Completing the square for Li₂H₂⁷⁺ as an uneven chain

Nuclei 1–4, of charges 3, 1, 1, 3, are fixed on the z axis at 0, 0.5, 1.25 and 1.75. An electron in ℝ³, at distances r₁, …, r₄ from them, has H = −½Δ − 3/r₁ − 1/r₂ − 1/r₃ − 3/r₄ in atomic units. We bound its ground energy E from below by an inequality that holds point by point.

Bounds are rounded outwards (lower ones down, upper ones up). Gaps, and the percentages of them closed, come from the printed numbers.

For any real vector field F, ‖∇ψ + Fψ‖² ≥ 0 shows that E is at least the infimum of W = V + ½div F − ½|F|², V being H's potential. With unit vectors uᵢ pointing away from the nuclei, div uᵢ = 2/rᵢ. So F = 3u₁ + u₂ + u₃ + 3u₄ cancels V exactly, but reaches |F| = 8 far away and proves only E ≥ −32.

The point group D∞h makes the sites within {1,4} and {2,3} equivalent. The distances are
site | to 1 | to 2 | to 3 | to 4
1 | 0 | 0.5 | 1.25 | 1.75
2 | 0.5 | 0 | 0.75 | 1.25

Keep those cusps but let F = Σ fᵢuᵢ weaken with tᵢ = rᵢ/(rᵢ + 0.8). Then V + ½div F = Σ [(fᵢ − Zᵢ)/rᵢ + ½uᵢ·∇fᵢ], Zᵢ being the charges. Tuning the coefficients, and then searching among round ones nearby, gives
f₁ = 3 + 3t₁ + 2t₁² + 2t₁t₂ − 0.5t₁t₃ − t₁t₄,
f₂ = 1 − 7t₂ − 7t₂² + 2t₂t₁ + 1.5t₂t₃ + 3t₂t₄,
and the others by symmetry. Far away every t is 1, so Σ fᵢ = 2×8.5 + 2×(−6.5) = 4 and W = −8. At some nearer points, in floating point, with W from the two rounded columns before it:
point | all tᵢ | all fᵢ | V + ½div F | ½F² | W
centroid | 0.52 0.32 0.32 0.52 | 5.09 −0.96 −0.96 5.09 | −8.558 | 0.000 | −8.558
midway 1–2 | 0.24 0.24 0.56 0.65 | 3.72 −0.29 −3.73 6.30 | −7.294 | 1.031 | −8.325
midway 1–3 | 0.44 0.14 0.44 0.58 | 4.47 0.37 −2.24 5.65 | −8.262 | 1.011 | −9.273
0.8 beyond 1, seen from the centroid | 0.50 0.62 0.72 0.76 | 5.06 −3.32 −4.81 6.92 | −1.905 | 7.410 | −9.315
0.8 beyond 2, seen from the centroid | 0.27 0.50 0.66 0.72 | 3.95 −2.40 −4.68 6.77 | −2.602 | 6.612 | −9.214
At a nucleus W stays finite, but can depend on the direction of approach: −9.62 ± 0.12 at 1 and −8.84 ± 0.85 at 2. The lowest value that a search finds is −9.744, at nucleus 1. Points prove nothing between them, so interval arithmetic covers space, up to symmetry, with about 6000 boxes, and proves W ≥ −9.75 in all of them and beyond. Hence E ≥ −9.75.

W is concave in the coefficients, so tuning them is a convex problem. The proved floors below come from unrounded coefficients, tuned with a penalty on their size and a margin far away to spare boxes; the last column is the optimum without those, on sample points and uncertified. If ten million boxes give no proof, the penalty is raised, and the table counts only the last try. Gaps are measured from the top of −9.409 ≤ E ≤ −9.391, which 20 Sturmian shells give in 0.1 s.
terms in fᵢ | coefficients | E ≥ | gap/(−E) | boxes | time | optimum
tᵢ | 2 | −12.4 | 32% | 1000 | 0.2 s | −12.3
up to tᵢ² | 4 | −10.25 | 9.1% | 4000 | 0.2 s | −10.24
up to tᵢ⁴ | 8 | −9.88 | 5.2% | 30000 | 0.3 s | −9.87
up to tᵢ², tᵢtⱼ | 10 | −9.58 | 2.0% | 50000 | 0.7 s | −9.57
up to tᵢ³, tᵢtⱼ | 12 | −9.55 | 1.7% | 80000 | 0.7 s | −9.53
up to tᵢ⁴, tᵢtⱼ, tᵢ²tⱼ, tᵢtⱼ² | 26 | −9.432 | 0.44% | 100000 | 1.5 s | −9.419

From the optimum −10.24, two more powers of tᵢ close 44% of the gap, and the products tᵢtⱼ instead close 79%. Leaving out one product and its symmetric partners lowers the optimum −9.57 to −9.68 for t₁t₂ (0.5 apart) and −9.61 for t₁t₄ (1.75 apart), but widens the fourth row's optimal gap by under a fifth for t₁t₃ (1.25 apart) or t₂t₃ (0.75 apart).